24 + 8 unequal charges on the sphere S² with the long-range repulsion −r

32 classical particles lie on the unit sphere in ℝ³: 24 of kind A with charge q = 1 and 8 of kind B with charge q = 3. A pair at chord distance r has the energy qq′ times −r. Enclose the lowest total energy E₀.

Bounds are rounded outwards (lower ones down, upper ones up). Unless stated otherwise, gaps come from the printed bounds.

With t = x·y = 1 − r²/2, two unit charges have f(t) = −(2 − 2t)^(1/2). The zonal polynomials of S² are P₁ = t, P₂ = (3t² − 1)/2, P₃ = (5t³ − 3t)/2, P₄ = (35t⁴ − 30t² + 3)/8, … By the addition theorem, Σ_ij z_i z_j P_k(t_ij) ≥ 0 for any weights z.

First take z = q. Then any h = Σ c_k P_k ≤ f with c₁, c₂, … ≥ 0 gives E₀ ≥ [2304c₀ − 96h(1)]/2, as Σq = 48 and Σq² = 96. That is the Delsarte–Yudin problem for M = 24 equal particles. If their low multipoles vanished, a particle's partners would have Σ t^j = M⟨t^j⟩ − 1, with the uniform average ⟨t^j⟩, that is −1, 7, −1, 3.8, −1, 2.4286, … The best h of degree m touches f at the nodes t of their Gauss or Radau rule, with weights w, and proves 48 Σ w f. The table skips some m, and uses the unrounded t and w.
m | t (w) | f(t) | lower bound
1 | −1/23 (23) | −1.445 | −1594.9
2 | −1 (5.71), 3/11 (17.29) | −2.000, −1.206 | −1549.3
3 | −3/5 (11.36), 1/2 (11.64) | −1.789, −1.000 | −1534.29
4 | −1 (2.5), −1/3 (11.57), 3/5 (8.93) | −2.000, −1.633, −0.8944 | −1530.34
5 | −0.792 (6.14), −0.076 (9.94), 0.668 (6.91) | −1.893, −1.467, −0.8148 | −1528.68
7 | −0.891 (3.3), −0.465 (6.62), 0.146 (7.55), 0.710 (5.52) | −1.945, −1.712, −1.307, −0.7612 | −1528.082

A single h touches f at the same t for all pairs, whatever their charges. Instead give pairs of the kinds a and b their own h_ab = c_ab + Σ G_k[a, b] P_k ≤ f. If the matrices G_k are positive semidefinite, each multipole term T_k = ½ Σ_ij q_i q_j G_k[a_i, a_j] P_k(t_ij) is nonnegative, and E is a constant plus Σ_pairs qq′(f − h_ab) + Σ T_k. A certificate of degree 4, checked in interval arithmetic, is
h_AA = −1.34191 + 0.784 P₁ + 0.1658 P₂ + 0.0613 P₃ + 0.0214 P₄
h_AB = −1.34258 + 0.7779 P₁ + 0.1582 P₂ + 0.0526 P₃ + 0.0148 P₄
h_BB = −1.34421 + 0.7719 P₁ + 0.151 P₂ + 0.0454 P₃ + 0.0104 P₄
The G_k pass an exact positivity test, with determinants 4.1×10⁻⁵, 8.6×10⁻⁶, 1.6×10⁻⁵, 3.5×10⁻⁶. The constant is qq′c_ab for each pair, less ½q² Σ_k G_k[a, a] for each particle:
E₀ ≥ 276 × (−1.34191) + 576 × (−1.34258) + 252 × (−1.34421) − 12 × 1.0325 − 36 × 0.9787 = −1530.05736.

Semidefinite programs give the best certificates. The middle columns are the dual optimum's nearest shell with at least 0.05 partners, as t (partners), and are uncertified.
degree | A around A | A around B | B around B | lower bound | seconds
1 | 0.001 (23) | −0.044 (24) | −0.091 (7) | −1594.7 | 0.08
2 | 0.334 (18.01) | 0.271 (17.26) | 0.204 (5.56) | −1549.1 | 0.1
4 | 0.683 (10.58) | 0.589 (7.34) | 0.494 (3.74) | −1530.00 | 0.2
7 | 0.83 (5.92) | 0.678 (3.84) | 0.549 (3.7) | −1527.464 | 0.3
10 | 0.854 (5.07) | 0.709 (1.9) | 0.568 (4.13) | −1527.2627 | 0.5
16 | 0.857 (4.98) | 0.704 (1.8) | 0.572 (4.13) | −1527.2546 | 0.8
24 | 0.857 (4.92) | 0.705 (1.79) | 0.572 (4.13) | −1527.2535 | 1.4

The best of 800 numerical descents (point group Cs) has its nearest pairs in these ranges (up to four in a row).
pairs | t (partners) | energy of all such pairs
A around A | 0.89 to −0.6 (20.58), −0.66 to −0.89 (1.92), −0.95 to −0.98 (0.5) | −332.36476
A around B | 0.75 to 0.68 (2.75), 0.38 to 0.23 (3.88), 0.13 to 0.06 (0.88), −0.01 to −0.22 (5.5) | −870.06154
B around B | 0.58 to 0.54 (3.5), −0.14 to −0.2 (1.75), −0.32 to −0.34 (1), −0.76 (0.25) | −324.79047
So −1527.2535 ≤ E₀ ≤ −1527.2167. Relative to the correlation energy (the 55.22 saved over random positions), the gap is 1.6% with a single h of degree 7, and with matrices 122% at degree 1, 40% at 2, 5.0% at 4, 0.45% at 7, 0.083% at 10, 0.069% at 16 and 0.067% at 24.

From unrounded values, the last gap comes from T₃ (21%), f − h on AA pairs (12%), f − h on AB pairs (10%), T₄ (10%) and other terms, each no larger (47% in all). In the degree-24 certificate, the top eigenvectors of G₁, G₂, …, times the charges, weight a B 2.97, 2.81, 2.5, 2.03, 1.4 times as much as an A, against the charge ratio 3.